Weighted clusters for the spin-1/2 ring-exchange model on the anisotropic triangular lattice, J = (1, 0.4), K = 0.05

Spins 1/2 sit on the infinite anisotropic triangular lattice. Its 2D cell has one site (A), and A(0,1) is A shifted by (0,1) cells. Each cell's three bonds form two symmetry classes:
class 1, J₁ = 1: A–A(0,1), A–A(1,−1) (making a connected net)
class 2, J₂ = 0.4: A–A(1,0) (making chains)
H = Σ J Sᵢ·Sⱼ + K Σ R counts each bond once, with K = 0.05 and ħ = 1. Each cell has a term R on the ring A–A(0,1)–A(1,0)–A(1,−1). It is the cyclic permutation of the four spins plus its inverse. Bound the ground-state energy per site, e.

Bounds are rounded outwards (lower ones down, upper ones up). Unless stated otherwise, gaps and percentages come from the printed numbers.

Let c₁, c₂ be the means of ⟨S·S⟩ over each class and r that of ⟨R⟩ over the rings. Then e = 2c₁ + 0.4 c₂ + 0.05 r. One bond has S·S = −3/4, 1/4 at total spin 0, 1, with levels −0.75, 0.25 in class 1; −0.3, 0.1 in class 2. R lies between −2 and 2. Term by term, e ≥ −2 × 0.75 − 0.3 − 0.1 = −1.9000.

Any state bounds e from above. These repeat a unit along the given cell vectors, perhaps with commuting or disjoint gates on top, so that interval arithmetic can evaluate them on the infinite lattice.
optimized unit | repeated by | e ≤
two unentangled spins | (1,0) (1,−2) | −0.4 + 10⁻⁶
one 16-site cluster | (4,−4) (2,2) | −0.5353
one 16-site cluster joined by three 4-site gates | (4,−4) (2,2) | −0.5679

For Anderson's cluster bound, spread one cell's total couplings, 2 for c₁, 0.4 for c₂ and 0.05 for r, over the matching terms in a cluster, to make an operator W. Averaged over its symmetry copies, ⟨W⟩ = e in the ground state, so e ≥ λ for its lowest eigenvalue λ. The weights can be tuned, and other terms added with weights that cancel over equivalent places, since neither changes that average. These are six of 45 clusters tried with tuned weights, each the best trade-off of bound and simplicity in its size range, except V, picked as a weaker contrast:
I, a triangle with three of its nine neighbours: A, A(1,0), A(0,1), A(1,−1), A(0,2), A(−1,2)
II, a class-2 bond with two of its eight neighbours and four further sites: A, A(1,0), A(0,1), A(1,−1), A(0,2), A(1,−2), A(−1,2), A(2,−2)
III, a class-2 bond with four of its eight neighbours and four further sites: A, A(1,0), A(0,1), A(1,−1), A(−1,0), A(2,0), A(0,2), A(1,−2), A(−1,2), A(2,−2)
IV, A with its six neighbours and six further sites: A, A(1,0), A(−1,0), A(0,1), A(0,−1), A(1,−1), A(−1,1), A(1,−2), A(−1,2), A(0,2), A(0,−2), A(2,−2), A(−2,2)
V, A with its six neighbours and six further sites: A, A(1,0), A(−1,0), A(0,1), A(0,−1), A(1,−1), A(−1,1), A(1,−2), A(−1,2), A(1,1), A(−1,−1), A(2,−1), A(−2,1)
VI, A with its six neighbours and eight further sites: A, A(1,0), A(−1,0), A(0,1), A(0,−1), A(1,−1), A(−1,1), A(1,−2), A(−1,2), A(2,0), A(−2,0), A(0,2), A(0,−2), A(2,−2), A(−2,2)

The table has certified lower bounds on e, with the number of free weights in brackets. The gap is from a row's best bound to the best trial state's energy, relative to 0.5804, that state's depth below the infinite-temperature energy 0.0125.
cluster | sites | bonds by class | equal weights | tuned weights | added pair terms | added four-site terms | gap | seconds
I | 6 | 6+2 | −0.6788 | −0.6406 (3) | −0.6396 (4) | −0.6392 (7) | 12% | 0.1
II | 8 | 8+3 | −0.6323 | −0.6185 (2) | −0.6156 (3) | −0.6116 (6) | 7.5% | 0.3
III | 10 | 8+5 | −0.7426 | −0.6131 (3) | −0.6126 (5) | −0.6084 (11) | 7.0% | 0.6
IV | 13 | 16+8 | −0.6270 | −0.6015 (6) | −0.5966 (14) | not run | 4.9% | 1
V | 13 | 16+8 | −0.6587 | −0.6173 (6) | −0.6136 (13) | not run | 7.9% | 1
VI | 15 | 16+10 | −0.6754 | −0.6015 (7) | −0.5947 (19) | not run | 4.6% | 15
On VI, tuned weights close 69% of the gap from −0.6754 and added pair terms 6.3%. The 10 sites of III beat the 13 of V by 0.0052.

Number the sites of IV from 1 to 13. Each row's terms share its weight evenly.
for | terms | equal weight | mean in a ground state of that W | tuned weight
c₁ | 1–4, 1–5, 1–6, 1–7 | 0.5 | −0.273 | 0.84
c₁ | 2–4, 2–6, 3–5, 3–7 | 0.5 | −0.353 | 0.45
c₁ | 4–9, 5–8, 6–8, 7–9 | 0.5 | −0.334 | 0.37
c₁ | 4–10, 5–11, 6–12, 7–13 | 0.5 | −0.461 | 0.34
c₂ | 1–2, 1–3 | 0.1 | 0.227 | 0.24
c₂ | 4–7, 5–6 | 0.1 | 0.136 | −0.02
c₂ | 8–11, 8–12, 9–10, 9–13 | 0.2 | 0.226 | 0.18
r | 1–4–2–6, 3–7–1–5 | 0.025 | 0.041 | 0.03
r | 5–1–6–8, 7–9–4–1 | 0.025 | 0.040 | 0.02
Equal weights let c₁ be −0.461 on 4–10 but −0.273 on the equivalent 1–4. Tuning gives these two terms the weights 0.085 and 0.21, and both means become −0.348 in a mixture of the tuned W's lowest states. For total Sᶻ = 1/2, 3/2, 5/2, 7/2, 9/2, W's lowest levels are −0.6016, −0.6016, −0.6015, −0.4699, −0.2951, and no other sector goes below the least of them. With these rounded weights, interval Cholesky factorization proves W ≥ −0.6017, so e ≥ −0.6017. The table's −0.6015 comes from a separate certificate, with the weights tuned to seven decimals.

That optimum still tells apart operators that the lattice makes equivalent. Added terms equalize the sets (a), (b) and (c) in turn, each the best of up to four tried, using five of the eight further free weights.
set | added terms | mean just before its turn | weight
(a) | S·S on 1–10, 1–11, 1–12, 1–13 | 0.177 | −0.1096
(a) | S·S on 2–8, 2–9, 3–8, 3–9 | 0.219 | 0.0795
(a) | S·S on 4–5, 6–7 | 0.187 | 0.0301
(b) | S·S on 1–8, 1–9 | 0.215 | −0.0057
(b) | S·S on 2–10, 2–12, 3–11, 3–13 | 0.237 | 0.0834
(b) | S·S on 4–6, 5–7 | 0.216 | −0.0777
(c) | S·S on 2–3 | 0.196 | −0.022
(c) | S·S on 10–13, 11–12 | 0.223 | 0.022
The nine earlier weights are now 0.9334, 0.3924, 0.3807, 0.2935, 0.1692, 0.0822, 0.1486, 0.024, 0.026. With this rounding, W ≥ −0.5971, so e ≥ −0.5971, a gain of 0.0046. With unrounded weights, the three steps bring 51%, 38% and 11% of the gain. The table's −0.5966 comes from a separate certificate, with all 14 free weights tuned to seven decimals.

The best lower bound is the table's entry for VI with added pair terms, whose certificate isn't printed. So −0.5947 ≤ e ≤ −0.5679, which is 0.1679 to 0.1947 below the unentangled state's −0.4. Diagonalizing 18 sites with periods (5,−2) (1,−4) gives an uncertified −0.6048, which the lower bound rules out for the infinite lattice.
uncertified mean | optimum of cluster VI | best trial state | difference × coefficient in e
c₁ | −0.3416 | −0.3297 | 0.0238
c₂ | 0.1898 | 0.1937 | 0.0016
r | 0.2543 | 0.2815 | 0.0014
The last column adds up to 0.0268, which is cluster VI's gap.

Retuning cluster IV, without added terms, at other values of K gives these bounds, beside its uncertified means:
K | e ≥ | c₁ | c₂ | r
−0.55 | −1.0731 | −0.29 | 0.10 | 0.97
−0.35 | −0.8850 | −0.31 | 0.12 | 0.90
−0.15 | −0.7167 | −0.33 | 0.15 | 0.76
0.25 | −0.6937 | −0.19 | −0.03 | −1.23
0.45 | −0.9550 | −0.16 | −0.07 | −1.36
0.85 | −1.5087 | −0.14 | −0.08 | −1.40
Used as a trial state at another K, the original ground state has energy e + (r)(K − 0.05), which can't be below that row's bound. Since e ≤ −0.5679, K = 0.25 gives r ≥ (−0.6937 + 0.5679)/0.2 ≥ −0.629 and K = −0.15 gives r ≤ (−0.7167 + 0.5679)/(−0.2) ≤ 0.744.